Moment hierarchy for the spin-1/2 XXZ model in a field on the stacked breathing kagome lattice, J = (0.2, 1, 0.3), Δ = 2, h = 4

Spins 1/2 with Pauli matrices X, Y, Z sit on the infinite stacked breathing kagome lattice (identical layers directly above each other). Its 3D cell has three sites (A1 to A3), and A2(1,−1,0) is A2 shifted by (1,−1,0) cells. Each cell's nine bonds form three symmetry classes:
class 1, J₁ = 0.2: A1–A2, A1–A3, A2–A3 (in a layer, making triangles)
class 2, J₂ = 1: A1–A2(1,−1,0), A1–A3(0,−1,0), A2–A3(−1,0,0) (in a layer, making triangles)
class 3, J₃ = 0.3: A1–A1(0,0,1), A2–A2(0,0,1), A3–A3(0,0,1) (between layers, making chains)
H = Σ J (XᵢXⱼ + YᵢYⱼ + Δ ZᵢZⱼ) − h Σ Zᵢ counts each bond once, with Δ = 2 and h = 4. Bound the ground-state energy per site, e.

Bounds and proved ranges are rounded outwards (lower ends down, upper ends up), and a tiny safety margin can shift even round values. Gaps and percentages come from the printed numbers.

Let t₁, t₂, t₃ be the means of ⟨XX + YY⟩ over each class, z₁, z₂, z₃ those of ⟨ZZ⟩ over each class and m that of ⟨Z⟩ over the sites. Then e = 0.2 t₁ + t₂ + 0.3 t₃ + 0.4 z₁ + 2z₂ + 0.6 z₃ − 4m. Averaged over spin rotations about z, a bond has ⟨XX⟩ = ⟨YY⟩ = t/2. Let each bond take the field (4/3)|J| from each end. One bond splits into blocks with ZZ = −1 and 1, with levels −0.8, 0, −2/15, 14/15 in class 1; −4, 0, −2/3, 14/3 in class 2; −1.2, 0, −0.2, 1.4 in class 3. Term by term, e ≥ −0.8 − 4 − 1.2 = −6.0000.

Any state bounds e from above. These repeat a unit along the given cell vectors, perhaps with commuting or disjoint gates on top, so that interval arithmetic can evaluate them on the infinite lattice.
optimized unit | repeated by | e ≤
six unentangled spins | (1,0,0) (0,1,1) (0,0,2) | −2.3333
six spins with 18 commuting gates exp(−iθSᶻSᶻ), one a bond, in local axes | (1,0,0) (0,1,1) (0,0,2) | −2.7868
one 12-site cluster | (1,0,0) (0,1,2) (0,1,−2) | −2.8143
one 12-site cluster joined by three 4-site gates | (1,0,0) (0,1,2) (0,1,−2) | −2.8216

The matrix ⟨P†Q⟩ over any list of operators is positive semidefinite in every state. A ground state averaged over symmetries keeps its energy, so entries can be equated under translations and 12 point operations, and many vanish or coincide by spin symmetries and time reversal. Optimizing over the remaining entries, or moments, is a semidefinite program, whose dual certificate is verified in interval arithmetic. The list is centred on A1, with 1 included, and reach is the sum of an operator's sites' distances from the centre, in bonds. For example, with A1, A2, A3(0,−1,0), A1(0,0,1) as sites 0 to 3, the matrix's real part includes
P \ Q | X₀ | X₁ | X₂ | iZ₀Y₂ | iZ₀Y₃
X₀ | 1 | (1/2)t₁ | (1/2)t₂ | (1/2)t₂ | (1/2)t₃
X₁ | (1/2)t₁ | 1 | ⟨X₁X₂⟩ | 0 | 0
X₂ | (1/2)t₂ | ⟨X₁X₂⟩ | 1 | −z₂ | 0
iZ₀Y₂ | (1/2)t₂ | 0 | −z₂ | 1 | ⟨Y₂Y₃⟩
iZ₀Y₃ | (1/2)t₃ | 0 | 0 | ⟨Y₂Y₃⟩ | 1

rung | operators added (how many) | moments | e ≥ | relative gap to −2.8216 | seconds
1 | X, Y, Z to reach 1 (21); H's own bond strings to reach 1 (18) | 35 | −3.1420 | 11% | <0.1
2 | X, Y, Z to reach 2 (75); H's own bond strings to reach 2 (24) | 176 | −3.1056 | 10% | <0.1
3 | other Pauli strings on bonds to reach 2 (48) | 265 | −3.0168 | 6.9% | 0.2
4 | products of spins two steps apart to reach 2 (279) | 1279 | −2.9485 | 4.5% | 2
5 | other Pauli strings on bonds to reach 3 (204); three-spin products to reach 2 (405) | 3624 | −2.8969 | 2.7% | 33
Three-spin products live on connected triples.

Starting from rung 4's −2.9485, each group of operators is either dropped or extended by one shell, and the extensions' gains were used to choose rung 5:
operators | e ≥ if dropped | next reach (how many) | moments | e ≥ if extended
X, Y, Z | −2.9821 | 3 (195) | 2214 | −2.9448
H's own bond strings | −2.9611 | 3 (102) | 2144 | −2.9376
other Pauli strings on bonds | −2.9820 | 3 (204) | 2271 | −2.9081
products of spins two steps apart | −3.0168 | 3 (423) | 2409 | −2.9261
three-spin products | absent | 2 (405) | 1432 | −2.9233
Dropping products of spins two steps apart costs most, 0.0683 or 54% of that rung's gap. Of the extensions that were run, that of other Pauli strings on bonds gains most, 0.0404 or 32% of that rung's gap.

Rung 5 raises the −6.0000 found by hand to −2.8969, with a separate certificate that isn't printed. So −2.8969 ≤ e ≤ −2.8216, which is 0.4883 to 0.5636 below the unentangled state's −2.3333. Diagonalizing 15 sites with periods (1,0,1) (1,−1,−1) (0,1,−3) gives an uncertified −2.8110, which the upper bound rules out for the infinite lattice. Minimizing and maximizing a mean under rung 4 and e ≤ −2.8216 bounds it too.
symmetry-averaged mean | rung 5, uncertified | best trial state | proved range
t₁ | −0.150 | −0.036 | −0.502 to 0.324
t₂ | −0.624 | −0.615 | −0.667 to −0.429
t₃ | −0.153 | −0.105 | not run
z₁ | −0.143 | −0.074 | not run
z₂ | −0.318 | −0.327 | not run
z₃ | −0.277 | −0.252 | not run
m | 0.334 | 0.333 | 0.248 to 0.424
XX on A1–A2(0,0,1) (2 steps) | 0.023 | not run | −0.165 to 0.158
XX on A1–A3(0,−1,1) (2 steps) | 0.029 | not run | −0.048 to 0.141
XX on A1–A1(1,0,0) (3 steps) | −0.013 | not run | −0.514 to 0.499
XX on A1–A2(1,0,1) (3 steps) | −0.013 | not run | not run
XX on A1–A1(1,0,1) (4 steps) | 0.037 | not run | not run

At other values of h, rung 4 and a state with commuting gates, its repeating unit and angles chosen afresh for each row, give these bounds, beside some of the rung's uncertified means:
h | e ≥ | e ≤ | relative gap | m | XX on A1–A2(0,0,1)
1 | −2.1161 | −1.8545 | 14% | 0.15 | 0.09
2 | −2.3252 | −2.1253 | 9.4% | 0.26 | 0.07
3 | −2.6206 | −2.4558 | 6.7% | 0.32 | 0.03
5 | −3.2897 | −3.1182 | 5.5% | 0.35 | 0.02
6 | −3.6682 | −3.4498 | 6.3% | 0.42 | 0.04
8 | −5.0001 | −4.9999 | 0.0040% | 1.00 | 0.00